Rotational levels of ¹⁶O¹⁹F⁺ up to J = 80

For the ³Σ⁻ state of ¹⁶O¹⁹F⁺, with electron spin ignored, let ρ = r/(1.228 Å) > 0 be the scaled bond length and z = 1 − 1/ρ. At rotational quantum number J, in cm⁻¹,

H_J = 1.287(−d²/dρ² + J(J + 1)/ρ²) + V, V = 386000z² − 309000z³ − 409000z⁴ − 1462000z⁵ + 7000000z⁶.

The constant B = 1.287 belongs to the reduced mass 8.6839 u. V was fitted to B3LYP/def2-TZVPP energies from 1.05 to 1.55 Å (rms error 10 cm⁻¹ about its unrounded minimum) and made to keep a single well outside that range; the rounded numbers define H_J.

Bound the lowest eigenvalue E(J) for J ≤ 80, and the rotational constant B₀ = 1.287⟨1/ρ²⟩ of the J = 0 state. All claims are about this model, not about experiment.

Bounds, including the coefficients of linear ones, the range of B₀'s percentage change and any figure marked "at least", are rounded outwards (lower ones down, upper ones up). Gaps and percentages come from the printed numbers.

By Sturm's theorem V ≥ 270200(z − 0.0003)² − 0.1 for all z < 1. The right side is Kratzer's potential, 270200/ρ² − 540237.9/ρ + 270037.8. Its 1/ρ² term joins the centrifugal one, leaving a Coulomb problem at any J. With g = 270200/1.287 = 209945.610 and n = ½ + √(g + (J + ½)²),

E(J) ≥ 270200·0.9997²·(1 − g/n²) − 0.1.

At J = 0, n = 458.698494 and E ≥ 588; at J = 80, n = 465.715928 and E ≥ 8647. The curve 267000(z + 0.001)² − 1, also under V and with its own g = 207459.207, gives a lower bound β on the next level when n is raised by 1.

Trial functions ρ^p exp(−bρ) have rational moments. For J = 0 take p = 546.6 and b = 545, so that (1093.2 − k)⟨zᵏ⁺¹⟩ = (3.2 − 2k)⟨zᵏ⟩ + k⟨zᵏ⁻¹⟩ and ⟨z⟩ = 0.00293, ⟨z²⟩ = 0.000918799, ⟨z³⟩ = 4.691×10⁻⁶, ⟨z⁴⟩ = 2.516×10⁻⁶, ⟨z⁵⟩ = 6.14×10⁻⁹ and ⟨z⁶⟩ = 1.15×10⁻⁸. The kinetic energy is 1.287·545²/1092.2 = 350.001 and ⟨V⟩ = 354.657 − 1.450 − 1.029 − 0.009 + 0.081. The sum ε, rounded up below, is an upper bound, and with the variance σ² Temple's lower bound is ε − σ²/(β − ε).

J | Kratzer's bound | p | b | ε | σ² | β | Temple's bound
0 | 588 | 546.6 | 545 | 702.26 | 475 | 1752 | 701.79
20 | 1125 | 545.4 | 543 | 1239.34 | 484 | 2287 | 1238.87
40 | 2674 | 544.6 | 540 | 2790.85 | 484 | 3830 | 2790.38
60 | 5200 | 541.3 | 533 | 5331.67 | 505 | 6345 | 5331.16
80 | 8647 | 536.3 | 523 | 8820.33 | 535 | 9777 | 8819.76

At J = 80 the gap between the bounds, relative to the rotational energy 8118, is 2.1% with Kratzer's curve (200 ms) and 0.0070% with Temple's (60 ms, given β). Mixing in the powers ρ^(p−2) to ρ^(p+2) gives [8820.18481, 8820.18509], or 3.4×10⁻⁶% (3 ms, given β, p and b), and with ρ^(p−4) to ρ^(p+4) the gap is 1.2×10⁻⁷% (6 ms). Those nine functions give 702.13691 ≤ E(0) ≤ 702.13692, 1239.22218 ≤ E(20) ≤ 1239.22219, 2790.72870 ≤ E(40) ≤ 2790.72871, 5331.53770 ≤ E(60) ≤ 5331.53771 and 8820.18504 ≤ E(80) ≤ 8820.18505.

H_J is linear in λ = J(J + 1), so E is a minimum of linear functions and concave in λ. It lies above the chord from λ = 0 to 6480, and below the line given by the J = 0 trial function, whose ⟨1/ρ²⟩ is 1090²/(1093.2·1092.2). For all 81 values of J at once,

702.13 + 1.25278λ ≤ E(J) ≤ 702.26 + 1.28065λ.

At J = 40 (λ = 1640) this reads 2756.6892 ≤ E ≤ 2802.526. The chord loses 34 there, against 120 for Kratzer's curve.

B₀ is the slope at λ = 0, so it lies between the slopes of the chords on either side. The operator is just as well defined for the unphysical λ = ±¼. Thirteen functions give E ≥ 701.81676575 at λ = −¼, E ≤ 702.13691125 at 0 and E ≥ 702.45705619 at ¼, so 1.2805797 ≤ B₀ ≤ 1.2805820. Zero-point motion thus changes the rotational constant of ¹⁶O¹⁹F⁺ by −0.4989% to −0.4986%. Dunham's first-order estimate, with ω = 2√(1.287·386000) and a₁ = −309000/386000 − 2, is B + 3B²(1 + a₁)/ω = 1.2806531, too high by at least 7.1×10⁻⁵.

Concavity also makes the rigid rotor E(0) + B₀λ an upper bound. Its certified excess, beside the usual centrifugal estimate (1.287²/386000)λ², is:

J | excess | estimate
20 | [0.75819, 0.75918] | 0.75695
40 | [11.5589, 11.5627] | 11.5414
60 | [57.5209, 57.5294] | 57.4820
80 | [180.108, 180.124] | 180.1855

At J = 80 the estimate is too high by at least 0.061.

Gaps and ratios use the printed bounds unless stated. Intermediate decimals and uncertified values are each rounded from full precision.